Cutting planes from counting electrons and coupling spins: the valence electrons of VH⁺ at 2.55 Å

VH⁺, with its nuclei 2.55 Å apart along z. We keep 5 electrons in 7 atom-centred combinations of ROHF/def2-SVP orbitals of the doublet, and freeze the other 18. They are 1 = s(V), 2 = s(H), 3 = dyz(V), 4 = d(V), 5 = d′(V), 6 = dxz(V), 7 = dxy(V).

H = Σ h_pq E_pq + ½ Σ (pq|rs)(E_pq E_rs − δ_qr E_ps), where E_pq = a_p†a_q + b_p†b_q, and a and b annihilate up and down electrons. Our bounds are for this finite model, defined by these rounded integrals, with h_pq = h_qp, (pq|rs) = (qp|rs) = (rs|pq) and all others zero. Repulsion integrals under 2 were replaced by their mean field. All energies are in millihartree.
h11 = −1701, h22 = −1544, h33 = −2652, h44 = −2657, h55 = −2527, h66 = −2594, h77 = −2582, h12 = −83, h14 = 95, h15 = −239, h24 = −18, h25 = 42, h45 = −19
(11|11) = 270, (11|22) = 220, (11|33) = 349, (11|44) = 347, (11|55) = 339, (11|66) = 346, (11|77) = 340, (22|22) = 601, (22|33) = 216, (22|44) = 211, (22|55) = 213, (22|66) = 217, (22|77) = 208, (33|33) = 736, (33|44) = 677, (33|55) = 657, (33|66) = 655, (33|77) = 655, (44|44) = 751, (44|55) = 632, (44|66) = 676, (44|77) = 679, (55|55) = 642, (55|66) = 613, (55|77) = 614, (66|66) = 685, (66|77) = 633, (77|77) = 685
(12|12) = 10, (13|13) = 9, (14|14) = 10, (15|15) = 25, (16|16) = 12, (17|17) = 8, (25|25) = 2, (34|34) = 33, (35|35) = 14, (36|36) = 27, (37|37) = 27, (45|45) = 30, (46|46) = 21, (47|47) = 19, (56|56) = 23, (57|57) = 27, (67|67) = 26
(11|12) = 7, (11|14) = −10, (11|15) = 26, (11|24) = 2, (11|25) = −4, (22|12) = 4, (22|14) = −5, (22|15) = 16, (22|24) = −7, (22|25) = 5, (22|45) = −3, (33|14) = −33, (33|15) = 85, (33|24) = 10, (33|25) = −22, (33|45) = 9, (44|14) = −34, (44|15) = 78, (44|24) = 12, (44|25) = −21, (44|45) = 8, (55|14) = −30, (55|15) = 79, (55|24) = 9, (55|25) = −21, (55|45) = 9, (66|12) = 2, (66|14) = −33, (66|15) = 80, (66|24) = 11, (66|25) = −20, (66|45) = −7, (77|14) = −27, (77|15) = 70, (77|24) = 9, (77|25) = −20, (77|45) = 19
(12|25) = 2, (13|34) = −5, (13|35) = 2, (13|67) = 5, (14|15) = −7, (14|45) = 5, (15|24) = 2, (15|25) = −4, (15|45) = −4, (16|37) = 6, (16|46) = 3, (16|56) = 7, (34|67) = −14, (36|47) = 7, (36|57) = −13, (37|46) = 8, (37|56) = 11, (46|56) = 7, (47|57) = −7

How far can a lower bound on the energy E of the lowest doublet be raised by linear inequalities that can be derived by hand, with no new matrix conditions? The variational 2-RDM (two-electron reduced density matrix) lower bound, or bootstrap, is a semidefinite program. Its unknowns are the one- and two-body moments (expectation values), and it minimizes ⟨H⟩ under conditions that the true state meets. The moments that it finds, the minimizer, need not be those of any state. They can be taken real, and averaged over spin rotations and the changes of orbitals' signs that leave H unchanged. For an open shell, averaging over rotations makes the program smaller but the bound weaker. We start with the sum rules ⟨N⟩ = 5, ⟨E_pq N⟩ = 5⟨E_pq⟩ and ⟨S²⟩ = ¾, and with ⟨O†O⟩ ≥ 0 for every O that removes two electrons (the P condition), adds two (Q) or moves one (G). At each step we try several further conditions, and keep the cheapest that gains at least half as much as the best.

For orbital 1, say, α1 = a1†a1, β1 = b1†b1, n1 = E11, m1 = 2 − n1, q1 = n1 − 1, S1 is its spin, and z1, s1 and d1 project on zero, single and double occupation. A configuration lists the number of electrons in each orbital. The upper bound comes from a truncated configuration-interaction (CI) trial state, here CI in the configurations 1121000, 0221000, 1101020 and 2021000, at −7334.385. Its main configurations, with their weights rounded down, are 1121000 75.0%, 0221000 16.6%, 2021000 6.0%, 1101020 2.2%. We build several such states with the help of full CI, which is affordable here, and pick one with a small error. Full CI also guides the search, by showing how much is left to gain. Numbers are computed in floating point unless they are called proved. Proved bounds are rounded outwards. Unproved energies and gains can be off by 1 in their last digit, as we round them so that they add up. Working uses the printed numbers, an expectation value given without working uses the unrounded moments, and a 0 may be a small number rounded.

Step 1. P, Q and G give −7415.417, which leaves a gap of 81.032. We show a few of the moments, rounded, in units of 10⁻³. We mostly pick ones that differ a lot from the trial state's, or that a test below depends on.
moment | meaning | trial state | minimizer
m3 | holes in dyz(V) | 46 | 1225
n7 | electrons in dxy(V) | 0 | 621
q1 | excess electrons in s(V) | −107 | −417
s1 | s(V) singly occupied | 773 | 550
S2·S3 | spin correlation of s(H) and dyz(V) | 0 | −200
S2·S6 | spin correlation of s(H) and dxz(V) | 0 | −161
E54 | an electron from d(V) to d′(V) | 0 | 19
Against the trial state, the minimizer changes the terms of H that move no electrons by −64.05. Among the others, it saves most on moving an electron from d(V) to d′(V) (−12.32), then two electrons from dyz(V) and d′(V) to dxz(V) and dxy(V) (−7.78), then an electron from s(V) to d′(V) (−6.11).

To find the numbered tests, we scan thousands of simple inequalities at the minimizer, and pick a few that it breaks, favouring short ones with a large estimated gain. For contrast, we sometimes add one that it meets.

(1) While s(H) holds one electron, the other orbitals have spin 0 or 1, to make ½ in all. Then S2·S = ½(S² + S2² − (S − S2)²) is ¾ or −¼. So S2·S ≥ −¼ s2.
⟨S2·S⟩ = ⟨¾ s2 + S1·S2 + S2·S3 + S2·S4 + S2·S5 + S2·S6 + S2·S7⟩ = ¾(854) + (−290) + (−200) + (−235) + (−137) + (−161) + (−117) = −499.5
⟨¼ s2 + S2·S⟩ = ¼(854) + (−499.5) = −286, which is impossible. The trial state gives 119. Mixing in 286/405 ≈ 71% of the trial state would repair it, so alone it can close at most that much of the gap.

(2) Let T = S1 + S2, the spin of s(V) and s(H), and R = S − T. They must couple to spin ½, so T·S = ½(S² + T² − R²) is 0 if T² = 0, and otherwise has these ranges: T² = ¾, −¼ to ¾; T² = 2, −½ to 1. So T² + 3 T·S ≥ 0.
⟨T²⟩ = ⟨¾ s1 + ¾ s2 + 2 S1·S2⟩ = ¾(550) + ¾(854) + 2(−290) = 473
⟨T·R⟩ = ⟨S1·S3 + S1·S4 + S1·S5 + S1·S6 + S1·S7 + S2·S3 + S2·S4 + S2·S5 + S2·S6 + S2·S7⟩ = −39 + (−125) + 14 + 31 + (−66) + (−200) + (−235) + (−137) + (−161) + (−117) = −1035
With T·S = T² + T·R, ⟨T² + 3 T·S⟩ = ⟨4 T² + 3 T·R⟩ = 4(473) + 3(−1035) = −1213, which is impossible. The trial state gives 57.

(3) X = −q1 − q2, or 2 less the electrons in s(V) and s(H), takes integer values, so X² ≥ X.
⟨X⟩ = ⟨−q1 − q2⟩ = −(−417) − 51 = 366
⟨X²⟩ = ⟨2 − s1 − s2 + 2 q1q2⟩ = 2000 − 550 − 854 + 2(−189) = 218
⟨½X(X − 1)⟩ = ½(218) − ½(366) = −74, which is impossible. The trial state gives 0.

A triangle inequality says that the probabilities of an occupation pattern on three spin orbitals and of its opposite have a nonnegative sum.
A condition's cost is its number of Lagrange multipliers: one for an equation or inequality, and r(r + 1)/2 for each spin block with r rows, which makes 3724 for P, Q and G. Its gain is the rise in the bound when we add it and solve again.
condition | cost | gain
(1) alone | 1 | 3.891
(2) alone | 1 | 7.432
(3) alone | 1 | 3.755
(1), (2) and (3) | 3 | 13.285
(1) for every choice of orbitals | 7 | 4.837
(2) for every choice of orbitals | 21 | 7.679
(3) for every choice of orbitals | 21 | 4.392
all triangle inequalities | 728 | 4.093
We keep (2) alone, and the gap falls to 73.600.

Step 2.
moment | meaning | trial state | minimizer
m3 | holes in dyz(V) | 46 | 1220
n7 | electrons in dxy(V) | 0 | 594
s2 | s(H) singly occupied | 773 | 849
m3n5 | holes in dyz(V) times electrons in d′(V) | 0 | 1021
E54 | an electron from d(V) to d′(V) | 0 | 31

(4) X = α1 + α2 + β2 − 1 takes integer values, so X(X − 1) ≥ 0.
⟨½X(X − 1)⟩ = ⟨1 − α1 − α2 − β2 + α1α2 + α1β2 + α2β2⟩ = 1000 − 300 − 526 − 526 + 12 + 220 + 102 = −18, which is impossible. The trial state gives 0.

(5) X = m3 − n5, or 2 less the electrons in dyz(V) and d′(V), takes integer values, so X² ≥ X.
⟨X⟩ = ⟨m3 − n5⟩ = 1220 − 577 = 643
⟨X²⟩ = ⟨m3 + n5 + 2 z3 + 2 d5 − 2 m3n5⟩ = 1220 + 577 + 2(292) + 2(76) − 2(1021) = 491
⟨½X(X − 1)⟩ = ½(491) − ½(643) = −76, which is impossible. The trial state gives 23. So alone it can close at most 76/99 ≈ 77% of the gap.

condition | cost | gain
(4) alone | 1 | 2.762
(5) alone | 1 | 0.583
(1) for every choice of orbitals | 7 | 1.514
(5) for every choice of orbitals | 21 | 5.206
(3) for every choice of orbitals | 21 | 5.206
(4) for every choice of orbitals | 42 | 2.762
all triangle inequalities | 728 | 2.868
We keep (4) alone, and the gap falls to 70.838.

Step 3.
moment | meaning | trial state | minimizer
m3 | holes in dyz(V) | 46 | 1232
n7 | electrons in dxy(V) | 0 | 596
m3n5 | holes in dyz(V) times electrons in d′(V) | 0 | 1055
q4n7 | excess electrons in d(V) times electrons in dxy(V) | 0 | −433
E54 | an electron from d(V) to d′(V) | 0 | 27

(6) X = m3 − q2 − n5, or 3 less the electrons in s(H), dyz(V) and d′(V), takes integer values, so X² ≥ X.
⟨X⟩ = ⟨m3 − q2 − n5⟩ = 1232 − 25 − 587 = 620
⟨X²⟩ = ⟨1 + m3 + n5 − s2 + 2 z3 + 2 d5 − 2 q2m3 + 2 q2n5 − 2 m3n5⟩ = 1000 + 1232 + 587 − 845 + 2(304) + 2(85) − 2(49) + 2(2) − 2(1055) = 548
⟨½X(X − 1)⟩ = ½(548) − ½(620) = −36, which is impossible. The trial state gives 190. So alone it can close at most 36/226 ≈ 16% of the gap.

(7) Let F be the part of H on dyz(V) and d(V), with the mean field of electrons outside (1 in orbital 1, 1 in orbital 2), which makes h33 = −2091.5, h44 = −2104 and h34 = 0.
Diagonalizing it for each number of electrons and spin that can occur there, and rounding down to eighths, shows that F is at least: (0, 0) 0, (1, ½) −2104, (2, 0) −3485.5, (2, 1) −3551.5, (3, ½) −4230, (4, 0) −4262.
With X = n3 + n4 − 2 and T = S3 + S4, it follows that F ≥ L = −3488 − 1066 X + 339 X² − 33 T². This is a subsystem constraint.
As plain numbers, the minimizer has ⟨F⟩ = −2577.37, ⟨X⟩ = −0.4927, ⟨X²⟩ = 1.2314 and ⟨T²⟩ = 1.0113, so ⟨F − L⟩ = −2577.37 + 3488 + 1066(−0.4927) − 339(1.2314) + 33(1.0113) ≈ 1.34, so it holds. The trial state gives 9.61.

(8) X = α4 + β4 + α6 + α7 + β7 − 1 takes integer values, so X(X − 1) ≥ 0.
⟨½X(X − 1)⟩ = ⟨1 − α4 − β4 − α6 − α7 − β7 + α4β4 + α4α6 + β4α6 + α4α7 + β4α7 + α4β7 + β4β7 + α6α7 + α6β7 + α7β7⟩ = 1000 − 370 − 370 − 321 − 298 − 298 + 76 + 72 + 40 + 49 + 32 + 32 + 49 + 76 + 126 + 76 = −29, which is impossible. The trial state gives 0.

condition | cost | gain
(6) alone | 1 | 0.234
(8) alone | 1 | 0.170
(6) and (8) | 2 | 0.364
(5) for every choice of orbitals | 21 | 3.104
(3) for every choice of orbitals | 21 | 3.104
(6) for every choice of orbitals | 35 | 0.234
(8) for every choice of orbitals | 105 | 0.291
We keep (5) for every choice of orbitals, and the gap falls to 67.734.

In one more step we solve with 7 conditions, but the one that we would keep narrows the gap by under 1%. We stop without it.

Erdahl's T1 condition is ⟨O†O + OO†⟩ ≥ 0 for any sum O of products of three annihilators. The three-body terms cancel. T2 is like T1, but for products of a creator followed by two annihilators. T2′ extends T2 by letting each of its two squares add its own single annihilators, on any of the same orbitals, to O.
These three additions cost 23, and close 16% of the gap. Leaving out each addition in turn would lose 7.653, 0.660 and 3.104. For comparison, P, Q and G would leave 67.525 with all of T1 at a cost of 6958, or 40.578 with all of T2′ at a cost of 74781. On top of all of T2′, our inequalities would still gain 5.905, so it doesn't imply them all.

For the member of the multiplet with Sz = S, which S₊ annihilates, instead of the average over rotations, P, Q and G alone would cost 10675 and leave an energy gap of 67.163.

For the conditions that we kept, the Lagrange multipliers write H as a constant plus terms with nonnegative expectation values (a sum-of-squares certificate, too long to print). Rounding them and the trial state, checking in exact arithmetic and rounding the result outwards proves −7402.119 ≤ E ≤ −7334.385.
Evaluating the certificate in the trial state shows where the remaining gap is, rounded so as to add up: 18.054 in P, 0.603 in Q, 48.286 in G, 0.506 in (2) and 0.285 in (5) for every choice of orbitals. The other condition has under 0.001. Full CI gives −7349.017, so 14.632 of the gap is the trial state's own error.